Bounds on ground-state correlations in the spinless t–V model on the anisotropic triangular lattice at n = 1/2

Spinless fermions move on an infinite two-dimensional lattice. The bond vectors, in the lattice basis, are of two types:
  α (sides): (1,0), (0,1), with t = 1, V = 4
  β (one diagonal): (1,1), with t = 0.7, V = 2.8
Each site has six bonds.

  H = Σ_bonds [−t T_ij + V q_i q_j],

with T_ij = c†_i c_j + h.c. and q_i = n_i − ½. There are n = 1/2 fermions per site, and e is the ground-state energy per site. What can be proved about ⟨q(00) q(01)⟩ and ⟨T(00,11)⟩ and about other local means, in any ground state averaged over the translations and point symmetries of H? Sites are named by position, so 10 is the site at (1,0).

Bounds and proved ranges are rounded outwards (lower ends down, upper ends up). Percentages and ratios come from the printed numbers.

The state's expectation values (moments) have the given density, and obey four more kinds of constraint. Minimizing and maximizing a mean over all symmetric moments that do so is a semidefinite program, whose dual certifies the range.

Positivity: ⟨O†O⟩ ≥ 0 for every O on one bond, and for all linear combinations of the following. Operators are taken from windows: those of radius 0 to 2, counted in bonds, around the sites 00 01 10 11 hold 4, 14 and 30 sites. The largest supplies c_i. That of radius 1 supplies n_i; c†_i c_j; c_i c_j; q_i c_j. Here a pair i, j is a bond. Adjoints are included. Positivity is also imposed for all O on the sites 00 01 10 11 12 21 22. These involve 800 moments and give e ≥ −1.6700.

Energy: a ground state lies below every trial state. Uncorrelated sites, filled at random, have energy 0. A Hartree–Fock state in a doubled cell (densities that differ by up to 0.86 on equivalent sites) gives e ≤ −1.5724. Separate strips holding 13/15 of the bonds, in matrix-product states of bond dimension 50, give e ≤ −1.5088. So the moments' energy is held below −1.5724.

Stationarity: ⟨[H, O]⟩ = 0 for every number-conserving O. A search among O of low degree gave seven independent equations with no new moments, raising the bound to −1.6680.

Stability: the state is a ground state of H − μN for some chemical potential μ, so ⟨O†[H − μN, O]⟩ ≥ 0. This is imposed for linear combinations of one-site operators from the window of radius 1. Since μ is unknown, they have to conserve N. For Hermitian O it is the sum rule ⟨[O, [H, O]]⟩ ≥ 0:
  O = q(00) gives 4⟨T(00,01)⟩ + 1.4⟨T(00,11)⟩ ≥ 0.

The table has the proved ranges as constraints are added, and then as some are weakened again.
constraints | ⟨q(00) q(01)⟩ | ⟨T(00,11)⟩ | seconds
single bonds and energy | −0.250 to 0.069 | −1.000 to 1.000 | <0.1
positivity and energy | −0.226 to −0.064 | −0.068 to 0.351 | 8
+ stationarity | −0.211 to −0.065 | −0.066 to 0.349 | 8
+ stability | −0.211 to −0.065 | −0.066 to 0.349 | 8
no energy ceiling | −0.220 to 0.250 | −0.392 to 0.667 | 7
no energy ceiling and no stability | −0.220 to 0.250 | −0.667 to 0.667 | 6
For ⟨q(00) q(01)⟩, stationarity narrows the range by 10%. With no ceiling it is 3.2 times as wide. For ⟨T(00,11)⟩, stationarity narrows the range hardly at all. With no ceiling it is 2.6 times as wide, and there stability cuts 21% of the range.

With all constraints, the proved ranges are these, beside uncertified values.
mean | bonds apart | proved range | best trial state
⟨T(00,11)⟩ | 1 | −0.066 to 0.349 | 0.000
⟨T(00,01)⟩ | 1 | 0.209 to 0.394 | 0.242
⟨T(01,10)⟩ | 2 | −0.260 to 0.156 | 0.000
⟨T(00,20)⟩ | 2 | −0.216 to 0.139 | 0.000
⟨T(00,21)⟩ | 2 | −0.198 to 0.096 | −0.020
⟨T(00,22)⟩ | 2 | −0.319 to 0.241 | 0.000
⟨q(00) q(01)⟩ | 1 | −0.211 to −0.065 | −0.201
⟨q(00) q(11)⟩ | 1 | −0.080 to 0.197 | 0.185
⟨q(00) q(22)⟩ | 2 | −0.187 to 0.212 | 0.186
⟨q(00) q(21)⟩ | 2 | −0.203 to 0.132 | −0.186
⟨q(01) q(10)⟩ | 2 | −0.015 to 0.204 | 0.185
⟨q(00) q(20)⟩ | 2 | −0.071 to 0.205 | 0.186

The energy itself is known to 6.1% of the 1.5724 gained over the uncorrelated sites: −1.6680 ≤ e ≤ −1.5724.